How low can the lattice energy of rigid-ion TiGeO₄ be, over all crystal structures?

Ions are modelled as classical hard spheres with central point charges: Ti⁴⁺ of radius 0.6 Å, Ge⁴⁺ of radius 0.5 Å and O²⁻ of radius 1.4 Å. Two ions that don't overlap have the energy Z_i Z_j/r, with r in Å, so the unit is e²/(4πε₀ Å), about 14.4 eV. The radii only define a model, which needn't reproduce a real compound. Bound E₀, the infimum of the Ewald energy per formula unit over all periodic arrangements with the composition TiGeO₄, at any density and with any cell.

Bounds are rounded outwards (lower ones down, upper ones up), and the separate crystals' energies up. Gaps come from the printed bounds, as does the final percentage saved, which is rounded up.

Onsager spreads each charge over its ion's surface. By Newton's theorem no pair energy changes, and the total with the self-energies Z²/(2R) is a nonnegative field energy. So E₀ ≥ −(16/0.6 + 16/0.5 + 16/1.4)/2 ≈ −(26.6667 + 32 + 11.4286)/2 ≥ −35.1. Shells of like sign may overlap, since that only lowers their repulsion. So the cations' shells can grow by δ if the anions' shrink by δ. The best δ solves 16/(0.6 + δ)² + 16/(0.5 + δ)² = 16/(1.4 − δ)², and δ = 0.59 gives E₀ ≥ −(16/1.19 + 16/1.09 + 16/0.81)/2 ≈ −(13.4454 + 14.6789 + 19.7531)/2 ≥ −23.94.

The contact distances are Ti–Ti 1.2, Ti–Ge 1.1, Ti–O 2, Ge–Ge 1, Ge–O 1.9, O–O 2.8, and the radius ratios are 0.43 and 0.36. Each structure type (or its antitype) below has its free parameters tuned within a range and is shrunk until ions touch. Only the nearest shells are listed.
type | O around Ti | O around Ge | touching, to 0.5% | volume (Å³) | E, at most
zircon (c/a = 1.05) | 4 at 2.00, 4 at 2.66 | 4 at 1.90, 4 at 3.60 | Ti–O, Ge–O, O–O | 79.5 | −18.421
TlAlF₄ (c/a = 1.71) | 8 at 3.13, 8 at 3.92 | 6 at 1.98, 16 at 4.43 | O–O | 106 | −15.962
The first is I4₁/amd (origin choice 1) with a = 6.717 and c/a = 1.05, Ti at (0, 0, 0), Ge at (0, 0, 1/2), O at (0, 0.211, 0.32). Separate crystals, TiO₂ (rutile type, −9.5309) + GeO₂ (rutile type, −9.6114), give −19.142, which is lower.
The zircon type lies 5.519 above the better smearing bound. No shells overlap in it, so all of that is field energy.

More generally, replace each pair energy by a smooth h_ij(r) that is no larger beyond contact. If the matrix of Fourier transforms ĥ_ij(k) is positive semidefinite, the sum of h over all pairs and self-pairs is a sum of squares over k, so E₀ ≥ −[h_TiTi(0) + h_GeGe(0) + 4h_OO(0)]/2. A semidefinite program takes h_ij as a Gaussian-smoothed pair energy plus a polynomial in r² times a Gaussian, and interval arithmetic verifies it. Its dual is the relaxed optimum, a set of neighbour shells (uncertified, and counted only above 0.02 neighbours) that no crystal need have. Gaps are relative to the best lattice energy found.
method | O touching Ti | O touching Ge | h_TiTi(0), h_GeGe(0), h_OO(0) | lower bound | gap | seconds (per Gaussian width)
ionic radii | – | – | 26.667, 32.000, 2.857 | −35.1 | 83% | –
shifted radii | – | – | 13.445, 14.679, 4.938 | −23.94 | 25% | –
degree 3 | 6.17 | 6.95 | 9.774, 10.449, 5.154 | −20.42 | 6.7% | 1.0
degree 7 | 5.99 | 6.1 | 9.941, 10.599, 4.823 | −19.916 | 4.0% | 1.1
degree 15 | 5.94 | 6.03 | 9.941, 10.601, 4.802 | −19.875 | 3.8% | 2.9
degree 23 | 5.94 | 6.02 | 9.9413, 10.6013, 4.8009 | −19.874 | 3.8% | 4.8
So −19.874 ≤ E₀ ≤ −19.142.

nearest shells | relaxed optimum | zircon type
Ti around Ti | 8.29 at 3.59, 2.51 at 4.36 | 4 at 3.79, 8 at 5.92
Ge around Ti | 2.9 at 3.50, 1.73 at 5.65 | 2 at 3.53, 4 at 3.79
O around Ti | 5.94 at 2.00, 17.8 at 3.81 | 4 at 2.00, 4 at 2.66
Ge around Ge | 8.24 at 3.40, 3.11 at 4.14 | 4 at 3.79, 8 at 5.92
O around Ge | 6.02 at 1.90, 19.4 at 3.71 | 4 at 1.90, 4 at 3.60
O around O | 12.5 at 2.80, 11.1 at 4.20 | 1 at 2.80, 1 at 2.83
Without the hard cores between like charges, the bound falls to −21.43, and the optimum has O–O pairs at 2.14.

So forming TiGeO₄ from the separate crystals above can save at most 3.9% of their lattice energy.